Moment hierarchy for the spin-5/2 Heisenberg model on the Cairo pentagonal lattice with the diagonals of its pentagons, J = (1, 0.4, −0.2, 0.8, 1)

Spins 5/2 sit on the infinite Cairo pentagonal lattice with the diagonals of its pentagons. Its 2D cell has six sites (A1, A2, B1 to B4), and B3(0,1) is B3 shifted by (0,1) cells. Each cell's 30 bonds form five symmetry classes:
class 1, J₁ = 1: A1–B1, A1–B2, A1–B3(0,1), A1–B4(1,0), A2–B1(−1,0), A2–B2, A2–B3, A2–B4(0,−1) (making a connected net)
class 2, J₂ = 0.4: B1–B3, B2–B4 (making dimers)
class 3, J₃ = −0.2: A1–A2, A1–A2(1,0), A1–A2(0,1), A1–A2(1,1) (diagonals, making a connected net)
class 4, J₄ = 0.8: B1–B2, B1–B2(1,0), B1–B4(1,0), B1–B4(1,−1), B2–B3, B2–B3(0,1), B3–B4(0,−1), B3–B4(1,−1) (diagonals, making a connected net)
class 5, J₅ = 1: A1–B1(0,1), A1–B2(1,0), A1–B3, A1–B4, A2–B1, A2–B2(0,−1), A2–B3(−1,0), A2–B4 (diagonals, making a connected net)
H = Σ J Sᵢ·Sⱼ counts each bond once, with ħ = 1. Bound the ground-state energy per site, e.

Bounds and proved ranges are rounded outwards (lower ends down, upper ends up). Gaps and percentages come from the printed numbers.

Let c₁, c₂, c₃, c₄, c₅ be the means of ⟨S·S⟩ over each class. Then e = (4/3)c₁ + (2/15)c₂ − (2/15)c₃ + (16/15)c₄ + (4/3)c₅. Adding angular momenta shows −c₃ ≥ −25/4 on a bond, 4c₅ ≥ −55/2 on a four-arm star (A1, B3, B4, B1(0,1), B2(1,0)), c₁ + c₄ + c₅ ≥ −51/4 on a triangle (A2, B1, B2) and 4c₁ + c₂ + c₃ + 2c₄ + 2c₅ ≥ −43/2 on a 5-site simplex (A1, A2, B1, B2, B3). Multiplying by 4/15, 1/15, 0.8 and 2/15 and summing gives e ≥ −16.5667.

Any state bounds e from above. These repeat a unit along the given cell vectors, perhaps with commuting or disjoint gates on top, so that interval arithmetic can evaluate them on the infinite lattice.
optimized unit | repeated by | e ≤
six unentangled spins | (1,0) (0,1) | −11.875 + 10⁻⁶
six spins with 30 commuting gates exp(−iθSᶻSᶻ), one a bond, in local axes | (1,0) (0,1) | −12.4709
two 6-site clusters | (1,0) (0,2) | −12.1745
two 6-site clusters joined by six 2-site gates | (1,0) (0,2) | −12.2902

The matrix ⟨P†Q⟩ over any list of operators is positive semidefinite in every state. A ground state averaged over symmetries keeps its energy, so entries can be equated under translations and 8 point operations, and many vanish or coincide by spin symmetries and time reversal. Optimizing over the remaining entries, or moments, is a semidefinite program, whose dual certificate is verified in interval arithmetic. Lists are centred on A1 and B1, with 1 included, and reach is the sum of an operator's sites' distances from the centre, in bonds. For example, with A1, B1, A2 as sites 0 to 2, the matrix's real part, summed over components, includes
P \ Q | S₀ | S₁ | S₂ | iS₀×S₁ | iS₀×S₂
S₀ | 35/4 | c₁ | c₃ | −c₁ | −c₃
S₁ | c₁ | 35/4 | c₅ | c₁ | 0
S₂ | c₃ | c₅ | 35/4 | 0 | c₃
iS₀×S₁ | −c₁ | c₁ | 0 | 1225/16 − c₁ − ⟨(S₀·S₁)²⟩ | (35/4)c₅ − Re⟨(S₀·S₁)(S₀·S₂)⟩
iS₀×S₂ | −c₃ | 0 | c₃ | (35/4)c₅ − Re⟨(S₀·S₁)(S₀·S₂)⟩ | 1225/16 − c₃ − ⟨(S₀·S₂)²⟩

rung | operators added (how many at each centre) | moments | e ≥ | relative gap to −12.4709 | uncertified c₁, c₂, c₃, c₄, c₅ | seconds
1 | Sᵢ to reach 1 (13+10) | 16 | −16.6844 | 34% | −5.01, 7.05, 8.21, −1.76, −5.98 | <0.1
2 | Sᵢ to reach 5 (181+174) | 301 | −16.6844 | 34% | −5.01, 7.04, 8.21, −1.76, −5.97 | 1
3 | Sᵢ·Sⱼ on bonds to reach 2 (40+28) | 484 | −16.6844 | 34% | −5.01, 7.04, 8.21, −1.76, −5.98 | 1
4 | Sᵢ×Sⱼ on bonds to reach 3 (92+74) | 1372 | −13.1388 | 5.4% | −3.69, 4.65, 5.54, −1.61, −4.79 | 5
5 | rank-2 SᵢSⱼ on bonds to reach 2 (40+28) | 1372 | −13.1388 | 5.4% | −3.69, 4.65, 5.54, −1.61, −4.79 | 7
6 | Sᵢ to reach 6 (253+246); Sᵢ·Sⱼ on bonds to reach 4 (140+117); Sᵢ×Sⱼ on bonds to reach 5 (232+198); rank-2 SᵢSⱼ on bonds to reach 4 (140+117) | 4107 | −13.1282 | 5.3% | −3.70, 4.67, 5.54, −1.59, −4.78 | 82
Rank 2 is the symmetric traceless part of the tensor product. The levels of a bond require −c₂ ≥ −6.25, but rungs 1, 2 and 3 have −7.05, −7.04 and −7.04. Rung 4 has −4.65. Here and below, a list inherits the bound of any list that it contains, where that is higher than its own solve gave.

Starting from rung 5's −13.1388, each group of operators is either dropped or extended by one shell, and the extensions' gains were used to choose rung 6:
operators | e ≥ if dropped | next reach (how many) | moments | e ≥ if extended
Sᵢ | −16.1783 | 6 (253+246) | 1496 | −13.1329
Sᵢ·Sⱼ on bonds | −15.0959 | 3 (92+74) | 1710 | −13.1387
Sᵢ×Sⱼ on bonds | −16.6844 | 4 (140+117) | 2022 | −13.1380
rank-2 SᵢSⱼ on bonds | −13.1388 | 3 (92+74) | 1710 | −13.1388
Dropping Sᵢ×Sⱼ on bonds costs most, 3.5456 or 531% of that rung's gap. Of the extensions that were run, that of Sᵢ gains most, 0.0059 or 0.88% of that rung's gap.

Rung 6 raises the −16.5667 worked out above to −13.1282, with a separate certificate that isn't printed. So −13.1282 ≤ e ≤ −12.4709, which is 0.5959 to 1.2532 below the unentangled state's −11.875. Minimizing and maximizing a mean under rung 5 and e ≤ −12.4709 bounds it too.
symmetry-averaged mean | rung 6, uncertified | best trial state | proved range
c₁ | −3.703 | −4.065 | −5.483 to −1.638
c₂ | 4.675 | 6.193 | ≥ 0.357 (valid, but the solve stopped short)
c₃ | 5.543 | 6.093 | not run
c₄ | −1.592 | −1.502 | not run
c₅ | −4.782 | −4.097 | −6.212 to −2.943
S·S on A1–B1(−1,0) (2 steps) | −2.581 | not run | −5.156 to 1.941 (valid, but the solve stopped short)
S·S on A1–A1(1,0) (2 steps) | 5.112 | not run | ≥ 1.407 (valid, but the solve stopped short)
S·S on A1–B1(0,−1) (3 steps) | −1.635 | not run | −5.600 to 3.883
S·S on A1–A2(−1,0) (3 steps) | 3.737 | not run | not run
S·S on A1–B1(−2,0) (4 steps) | −1.368 | not run | not run

At other values of J₃, rung 5 and a state with commuting gates, its repeating unit and angles chosen afresh for each row, give these bounds, beside some of the rung's uncertified means:
J₃ | e ≥ | e ≤ | relative gap | c₃ | S·S on A1–B1(−1,0)
−0.8 | −15.4785 | −14.9159 | 3.8% | 6.04 | −3.59
−0.6 | −14.6789 | −14.0994 | 4.1% | 5.95 | −3.40
−0.4 | −13.8955 | −13.2843 | 4.6% | 5.79 | −3.08
0 | −12.4239 | −11.6595 | 6.6% | 5.18 | −1.91
0.2 | −11.7598 | −10.8504 | 8.4% | 4.75 | −1.28
0.6 | −11.0462 | −10.3592 | 6.6% | −0.19 | 4.02